A conformal image of the disc, of degree 7

The region is the image of |z| < 1 under f = z + z²/2 + z³/3 + z⁴/8 + z⁵/10 + z⁶/12 + z⁷/14. Bound the lowest eigenvalue λ of the continuum −∇² with a hard wall.

Bounds are rounded outwards (lower ones down, upper ones up). Gaps and percentages come from the printed bounds.

Here f′ = 1 + z + z² + z³/2 + z⁴/2 + z⁵/2 + z⁶/2. As (1 − z)f′ = 1 − z³/2 − z⁷/2 has a positive real part, f is close-to-convex and so one-to-one (Kaplan). Pulled back to the disc, with z = r exp(iθ), the problem is −∇²ψ = λ|f′|²ψ. The area is π(1 + 1/2 + 1/3 + 1/16 + 1/20 + 1/24 + 1/28) ≤ 2.02322π, so with j = 2.4048255…, Faber–Krahn gives λ ≥ j²/2.02322 ≥ 2.858. The trial state 1 − r² gives λ ≤ 1/(1/6 + 1/24 + 1/60 + 1/480 + 1/840 + 1/1344 + 1/2016) ≤ 4.358. The torsion function solves −∇²w₁ = |f′|² term by term:

source | term of w₁ | ∫source×w₁/π
1 | (1 − r²)/4 | 25/128
r² | (1 − r⁴)/16 | 0.06897
r⁴ | (1 − r⁶)/36 | 0.03574
r⁶/4 | (1 − r⁸)/256 | 0.00550
r⁸/4 | (1 − r¹⁰)/400 | 0.00373
r¹⁰/4 | (1 − r¹²)/576 | 0.00270
r¹²/4 | (1 − r¹⁴)/784 | 0.00205
2r × cos θ | (r − r³)/4 × cos θ | 47/640
2r³ × cos θ | (r − r⁵)/12 × cos θ | 0.03814
r⁵ × cos θ | (r − r⁷)/48 × cos θ | 0.01174
r⁷/2 × cos θ | (r − r⁹)/160 × cos θ | 0.00399
r⁹/2 × cos θ | (r − r¹¹)/240 × cos θ | 0.00289
r¹¹/2 × cos θ | (r − r¹³)/336 × cos θ | 0.00219
2r² × cos 2θ | (r² − r⁴)/6 × cos 2θ | 13/576
r⁴ × cos 2θ | (r² − r⁶)/32 × cos 2θ | 0.00694
r⁶ × cos 2θ | (r² − r⁸)/60 × cos 2θ | 0.00471
r⁸/2 × cos 2θ | (r² − r¹⁰)/192 × cos 2θ | 0.00170
r¹⁰/2 × cos 2θ | (r² − r¹²)/280 × cos 2θ | 0.00129
r³ × cos 3θ | (r³ − r⁵)/16 × cos 3θ | 13/3584
r⁵ × cos 3θ | (r³ − r⁷)/40 × cos 3θ | 0.00248
r⁷ × cos 3θ | (r³ − r⁹)/72 × cos 3θ | 0.00180
r⁹/2 × cos 3θ | (r³ − r¹¹)/224 × cos 3θ | 0.00068
r⁴ × cos 4θ | (r⁴ − r⁶)/20 × cos 4θ | 3/1600
r⁶ × cos 4θ | (r⁴ − r⁸)/48 × cos 4θ | 0.00136
r⁸ × cos 4θ | (r⁴ − r¹⁰)/84 × cos 4θ | 0.00103
r⁵ × cos 5θ | (r⁵ − r⁷)/24 × cos 5θ | 1/1152
r⁷ × cos 5θ | (r⁵ − r⁹)/56 × cos 5θ | 0.00066
r⁶ × cos 6θ | (r⁶ − r⁸)/28 × cos 6θ | 1/3136

The last column adds up to m₁ ≤ 0.49830. The disc with the same torsional rigidity πm₁ has a lower level (Kohler-Jobin), so λ ≥ j²/√(8m₁) ≥ 2.8965. Iterate −∇²wₙ₊₁ = |f′|²wₙ exactly, with mₙ = ∫|f′|²wₙ/π and m₀ = area/π. Then wₙ has the energy m₂ₙ₋₁/m₂ₙ, an upper bound, and the variance m₂ₙ₋₂/m₂ₙ − (m₂ₙ₋₁/m₂ₙ)². From below, Payne–Rayner's (∫ψ)² ≥ (4π/λ)∫ψ² gives λ²ⁿ⁺¹ ≥ 4/m₂ₙ, and Temple can use λ₂ ≥ 5.71, twice Faber–Krahn's bound (Krahn–Szegő).

n | m₂ₙ₋₁ | m₂ₙ | variance | Payne–Rayner | Temple | upper | Temple's gap/upper | time so far
1 | 0.498291 | 0.165013 | 3.142 | 2.8941 | 1.851 | 3.020 | 39% | 6 ms
2 | 0.0564116 | 0.0193841 | 0.044 | 2.9035 | 2.894 | 2.9102 | 0.56% | 40 ms
3 | 0.00666692 | 0.00229340 | 0.00146 | 2.9045 | 2.90648 | 2.90701 | 0.018% | 0.1 s

The best mixtures of the first two, three and four iterates put λ in [2.9000, 2.9075], [2.906870, 2.906890] and [2.906888, 2.906889]. Against the last upper bound, Faber–Krahn is 1.7% too low, and Kohler-Jobin 0.36%.